Rydberg blockade on a 25-site patch of the triangular lattice, at detuning Δ = 6

25 atoms sit on a triangular grid of spacing 1 (dots are empty):
 .   1   2   3   4   .
   5   6   7   8   9
10  11  12  13  14  15
  16  17  18  19  20
 .  21  22  23  24   .
   .   .  25   .   .
A radius of 1.9 blockades 101 pairs. No such pair may be doubly excited. In units of half the Rabi frequency, H = −Σ σˣᵢ − Δk on the allowed configurations, where k counts excited atoms and Δ = 6. Bound the lowest energy E₀.

Bounds, including those on Hψ/ψ, ⟨k⟩ and the cliques' levels, are rounded outwards (lower ones down, upper ones up). Widths come from the printed bounds.

Keeping the blockade only inside the cliques {1,2,5}, {3,4,8,9}, {6,7,12,13}, {10,11}, {14,15,19,20}, {16,17,21,22}, {18,23,24,25} enlarges the space, which can only lower the energy. Each clique is then a superatom whose drive grows as √size, with lowest level −(6 + √(36 + 4×4))/2 > −6.606, −(6 + √(36 + 4×3))/2 > −6.465 and −(6 + √(36 + 4×2))/2 > −6.317, so E₀ ≥ −5×6.606 − 6.465 − 6.317 = −45.812.

Off-diagonal elements are ≤ 0, so E₀ ≥ min Hψ/ψ for any ψ > 0 (Barta). The N(k) configurations with k excitations leave at most F(k) atoms free to be excited. Take ψ = 1.8ᵏ. Then Hψ/ψ (last column) is lowest for an excited set that leaves the most free:
k | N | such a set | its free atoms | F | −k/1.8 − 6k − 1.8F ≥
0 | 1 | {} | {1…25} | 25 | −45
1 | 25 | {1} | {3,4,8,9,10,12…25} | 19 | −40.76
2 | 199 | {1,10} | {3,4,8,9,12,13,14,15,18…25} | 16 | −41.92
3 | 621 | {1,10,21} | {3,4,8,9,12,13,14,15,19,20,23,24} | 12 | −41.27
4 | 763 | {1,4,10,15} | {12,13,18,21…25} | 8 | −40.63
5 | 365 | {1,3,10,12,21} | {14,15,20,23,24} | 5 | −41.78
6 | 80 | {1,3,10,12,15,21} | {23,24} | 2 | −42.94
7 | 10 | {1,3,10,12,14,21,23} | {} | 0 | −45.89
So this ψ gives E₀ ≥ −45.89. From above, ψ = 7.5ᵏ weights the rows by N×56.25ᵏ, mostly k = 6 (12.3%) and k = 7 (86.6%). The unrounded weights give ⟨k⟩ ≥ 6.8556, so E₀ ≤ −(6 + 2/7.5)⟨k⟩ ≤ −42.96.

Now let ψ be any function of k. Barta gives E₀ ≥ −44.37 if every ratio r(k) = ψ(k+1)/ψ(k) has F(k)r(k) ≤ 44.37 − 6k − k/r(k−1). Rounding each down:
  r(0) = 44.37/25 → 1.774
  r(1) = (44.37 − 6 − 1/1.774)/19 → 1.989
  r(2) = (44.37 − 12 − 2/1.989)/16 → 1.96
  r(3) = (44.37 − 18 − 3/1.96)/12 → 2.069
  r(4) = (44.37 − 24 − 4/2.069)/8 → 2.304
  r(5) = (44.37 − 30 − 5/2.304)/5 → 2.439
  r(6) = (44.37 − 36 − 6/2.439)/2 → 2.954
and finally 44.37 − 42 − 7/2.954 ≈ 0.00033 ≥ 0. This is a tridiagonal eigenproblem with squared off-diagonals (k+1)F(k) = 25, 38, 48, 48, 40, 30, 14. Rayleigh's upper bound replaces F(k) by its mean (k+1)N(k+1)/N(k), giving 25, 2²×199/25 ≈ 31.8, 3²×621/199 ≈ 28.1, 4²×763/621 ≈ 19.7, 5²×365/763 ≈ 12.0, 6²×80/365 ≈ 7.89, 7²×10/80 ≈ 6.13.

Or each excited atom brings its own factor:
atoms | neighbours | factor | true occupation ≈
1, 4 | 1: {2,5,6,7,11} | 2.76 | 0.76
10, 15 | 10: {5,6,11,16,17} | 2.76 | 0.96
25 | 25: {18,21,22,23,24} | 0.7 | <0.0001
21, 24 | 21: {11,16,17,18,22,25} | 2.76 | 0.76
2, 3 | 2: {1,3,5,6,7,8,12} | 2.76 | 0.20
5, 9 | 5: {1,2,6,10,11,12,16} | 0.7 | <0.0001
16, 20 | 16: {5,10,11,12,17,21,22} | 0.34 | <0.0001
22, 23 | 22: {12,16,17,18,19,21,23,25} | 2.76 | 0.20
6, 8 | 6: {1,2,3,5,7,10,11,12,13,17} | 0.34 | <0.0001
11, 14 | 11: {1,5,6,7,10,12,16,17,18,21} | 2.76 | 0.02
17, 19 | 17: {6,10,11,12,13,16,18,21,22,23} | 0.7 | <0.0001
7 | 7: {1,2,3,4,6,8,11,12,13,14,18} | 0.7 | <0.0001
12, 13 | 12: {2,5,6,7,8,11,13,16,17,18,19,22} | 2.76 | 0.48
18 | 18: {7,11,12,13,14,17,19,21…25} | 0.34 | <0.0001
Of the 2064 configurations, none is worse than the first of these three:
  {6,8,16,18,20} excited, none free: −30 − 5/0.34 ≥ −44.706
  {5,7,9,17,19,25} excited, none free: −36 − 6/0.7 ≥ −44.572
  none excited, all free: −14×2.76 − 6×0.7 − 5×0.34 ≥ −44.540
So E₀ ≥ −44.706, against −45.89 with one factor.

Barta's and Rayleigh's bounds, each optimized separately, with parameters counted after symmetry and widths relative to the 1.5146 that driving provably gains below −42:
  ψ(k), from the two tridiagonal eigenvalues (7 parameters): [−44.3690, −42.9680], 92%
  a factor per excited atom (14 parameters, 0.1 s): [−44.5387, −43.4247], 74%
  × a function of k (20 parameters, 0.1 s): [−44.2209, −43.4249], 53%
  × a factor per free atom (34 parameters, 0.5 s): [−43.5934, −43.5042], 5.9%
  × pair factors at distance 2 in the blockade graph (102 parameters, 2 s): [−43.5341, −43.5108], 1.5%
  eigenvector (all 2064 configurations): [−43.5147, −43.5146]

Eigenvectors also give E₀ ≥ −41.826 at Δ = 5.75 and −45.2078 at 6.25. By concavity in Δ, the ground state's ⟨k⟩ lies between 4(43.5146 − 41.826) = 6.7544 and 4(45.2078 − 43.5146) = 6.7728. So a measurement finds one of the 10 maximum independent sets with probability ≥ ⟨k⟩ − 6 ≥ 0.7544 (numerically 0.79).